Lehmann's bounds on two ¹A′ levels of LiHeH₂⁵⁺ (centred triangle, R = 1.25 bohr)

Two electrons move in the continuum around fixed nuclei: Li, He and H(2) form an equilateral triangle, at a distance R from H(1) at its centre, where R = 1.25. In atomic units Ĥ = h₁ + h₂ + 1/r₁₂, with h = −∇²/2 − 1/r_H(1) − 3/r_Li − 2/r_He − 1/r_H(2). Energies omit the nuclear repulsion, 1/1.25 + 2/1.25 + 3/1.25 + 2/2.165 + 3/2.165 + 6/2.165 ≈ 9.881. The point group is Cs, with H(1) at (0.31, 0, 0), Li at (−0.77, 0.63, 0), He at (0.31, −1.25, 0) and H(2) at (1.39, 0.63, 0). In the sector ¹A′ (totally symmetric), the levels are E₀ ≤ E₁ ≤ …, with each multiplet counted once. Enclose the lowest few together.

Energy bounds are rounded outwards (lower ones and ρ down, upper ones up), and certified gaps are rounded up. The height above E₀ and its percentage come from the printed bounds.

The states of h below −1.23 are counted by the eigenvalues above 1 of its Birman–Schwinger kernel. Expanding that in 2024 Sturmians, with a bound on the rest, shows that eigenvalue number 28 is at most 0.976, so there are only 27: 18×a′ + 9×a″. Gaussian orbitals |i⟩ approximate those, and 9×a′ + 4×a″ more allow for correlation. Bounds on their residuals prove h ≥ Σ eᵢ|i⟩⟨i| − 1.23(1 − P), where P projects on all 40. These are the main ones used below, with their radius about the centre of charge, their mean inverse distance from each kind of centre (which shows where they sit) and their e:

orbital | √⟨r²⟩ | ⟨1/r_H(1)⟩ | ⟨1/r_Li⟩ | ⟨1/r_He⟩ | ⟨1/r_H(2)⟩ | e
1a′ | 1.09 | 0.87 | 2.92 | 0.48 | 0.48 | −6.749
2a′ | 1.22 | 1.18 | 0.70 | 1.61 | 0.59 | −4.913
3a′ | 1.36 | 1.16 | 0.72 | 1.09 | 0.87 | −3.882
4a′ | 1.5 | 0.84 | 0.82 | 0.78 | 0.62 | −3.149
5a′ | 1.9 | 0.66 | 0.73 | 0.49 | 0.67 | −2.735
6a′ | 1.9 | 0.65 | 0.76 | 0.52 | 0.61 | −2.641

Without repulsion a configuration has its bare energy, the sum of its e. A state with an electron outside P is only known to lie above −6.749 − 1.23 = −7.979, a ceiling on every bound from these orbitals. Bazley's projection restores part of the repulsion: by Cauchy–Schwarz, 1/r₁₂ is at least the operator that is (Q r₁₂ Q)⁻¹ on a set Q of configurations and 0 elsewhere, so that replacement lowers every level.

Alone in Q, a configuration is lifted by 1/⟨r₁₂⟩, which is less than its true ⟨1/r₁₂⟩, while the others stay at their bare energies. The lowest few are:

sector | configuration | bare | ⟨r₁₂⟩ | bare + 1/⟨r₁₂⟩ | ⟨1/r₁₂⟩
¹A′ | (1a′)² | −6.749 − 6.749 = −13.498 | 0.7590 | −12.18 | 1.82
¹A′ | 1a′ 2a′ | −6.749 − 4.913 = −11.662 | 1.802 | −11.11 | 0.722
¹A′ | 1a′ 3a′ | −6.749 − 3.882 = −10.631 | 1.759 | −10.06 | 0.752
¹A′ | 1a′ 4a′ | −6.749 − 3.149 = −9.898 | 1.661 | −9.30 | 0.856
¹A′ | (2a′)² | −4.913 − 4.913 = −9.826 | 1.241 | −9.02 | 1.09
¹A′ | 1a′ 5a′ | −6.749 − 2.735 = −9.484 | 1.844 | −8.94 | 0.750
¹A′ | 1a′ 6a′ | −6.749 − 2.641 = −9.390 | 1.912 | −8.87 | 0.728

That projection supplies a ρ ≤ Eₙ. Take the lowest n Ritz functions ψ of K correlated Gaussians, with upper bounds λ and residuals r = (Ĥ − λ)ψ. If their matrix of (Ĥ − x)(Ĥ − ρ) has k negative eigenvalues, then at least k levels lie between x and ρ, so Eₙ₋ₖ > x. That is Lehmann's bound. Even with half its kinetic energy, h is certified to stay above −13. So with T the electrons' kinetic energy and any s > 0, Ĥ + c ≥ (T + s)/2 for c = 26 + s/2. Dividing the product by Ĥ + c gives a weighted bound, in which (ρ + c)μ takes the place of ‖r‖² when x is near λ, for a certified μ ≥ 2⟨r|(T + s)⁻¹|r⟩. For comparison, "one by one" estimates the gap from applying that to single functions from the top down, each taking as its ρ the better of the result for the level above and Bazley's bound on it.

¹A′ has 27·28/2 (a′⊗a′) + 13·14/2 (a″⊗a″) = 469 configurations. With Q made from the lowest orbitals:

orbitals | size of Q | E₀ ≥ | E₁ ≥ | E₂ ≥
1 | 1 | −12.181 | −11.662 | −10.631
2 | 3 | −12.163 | −11.070 | −10.631
3 | 6 | −12.153 | −11.059 | −10.015
4 | 7 | −12.151 | −11.058 | −10.014
6 | 16 | −12.135 | −11.034 | −10.005
9 | 31 | −12.110 | −11.028 | −9.994
13 | 55 | −12.108 | −11.026 | −9.984
27 | 216 | −12.093 | −11.020 | −9.977
33 | 319 | −12.075 | −11.011 | −9.959
40 | 469 | −11.989 | −10.992 | −9.944

Take n = 2, ρ = −9.944, s = 5 and c = 28.5. In brackets is each Ritz value's gap to its weighted lower bound, with both rounded outwards:

K | λ₀ | λ₁ | seconds
8 | −11.767 (2.581) | −10.820 (2.453) | 0.3
16 | −11.835 (0.563) | −10.903 (1.196) | 0.7
32 | −11.855 (0.104) | −10.938 (0.279) | 1.5
64 | −11.859 (0.019) | −10.945 (0.053) | 4.4
128 | −11.8599 (0.0028) | −10.9461 (0.0080) | 15
256 | −11.86005 (0.00035) | −10.9462 (0.0012) | 59

At K = 256, the certified gaps compare with the estimates from the matrix's diagonal alone:

level | ‖r‖²/(ρ − λ) | unweighted gap | μ(ρ + c)/(ρ − λ) | weighted gap | one by one
E₀ | 0.572/1.91605 ≈ 0.30 | 0.30 | 3.53×10⁻⁵·18.556/1.91605 ≈ 0.00034 | 0.00035 | 0.00068
E₁ | 0.678/1.0022 ≈ 0.68 | 0.68 | 5.80×10⁻⁵·18.556/1.0022 ≈ 0.0011 | 0.0012 | 0.0011

level | leading configurations (uncertified) | best enclosure | height above E₀
E₀ | (1a′)² 91%, 1a′ 2a′ 7% | [−11.86040, −11.86005] | —
E₁ | 1a′ 2a′ 88%, (1a′)² 5% | [−10.9474, −10.9462] | [0.91265, 0.91420] (±0.085%)